Onsager's bound for 60 line charges in an anisotropic harmonic trap

60 classical line charges (or point vortices) move in a plane, each of charge q = 1. A pair at distance r has the energy −qq′ ln r, and the trap gives each particle (x² + 2y²)/2. Enclose the lowest energy E₀.

Bounds are rounded outwards (lower ones down, upper ones up). Gaps come from the printed bounds.

Onsager's idea is to smear each charge over a disc of radius a. By Newton's theorem that can only lower the repulsions, and it adds the self-energy q²(1/8 − ½ ln a). The result is a charged fluid, whose energy is convex in its density, so it can't lie below the fluid's equilibrium.

The fluid. A uniform ellipse with charge Q = 60 and semi-axes X, Y has the inner field 2Q(x/X, y/Y)/(X + Y). To cancel the trap it needs X(X + Y) = 120 and Y(X + Y) = 60. So (X + Y)² = 180, X = 8.9443 and Y = 4.4721. Its energy is Q²[3/8 − ½ ln((X + Y)/2)] = 3600[3/8 − ¼ ln(45)] = −2075.9962.

Smearing also raises a particle's trap energy by (3/8)qa². The two costs are least at a² = (2/3)q, when the disc has the fluid's density, and then total q²(3/8 − ½ ln a). So a = 0.8165, and with the unrounded a each particle costs 0.476366. Subtracting 28.5820 gives E₀ ≥ −2104.579.

The best of 300 numerical descents gives −2104.579 ≤ E₀ ≤ −2104.304. Smearing adds 10.00 to each of its second moments Σqx², which the table compares with the fluid's.
axis | fluid's edge | farthest particle | fluid's moment | crystal's | smeared crystal's
x | 8.94 | 8.14 | 1200 | 1191 | 1201
y | 4.47 | 3.72 | 300.0 | 289.7 | 299.7

Overlapping discs account for 15.1% of the gap (uncertified, from unrounded values): 114 pairs within 1.63, the closest at 1.38. The rest is the smeared crystal's energy above the fluid's. Relative to Σq² = 60, the gap is 0.46%. Other shapes, each at its best size, do no better:
smearing | lower bound | gap
hollow rings | −2107.48 | 5.3%
Gaussian clouds | −2105.74 | 2.4%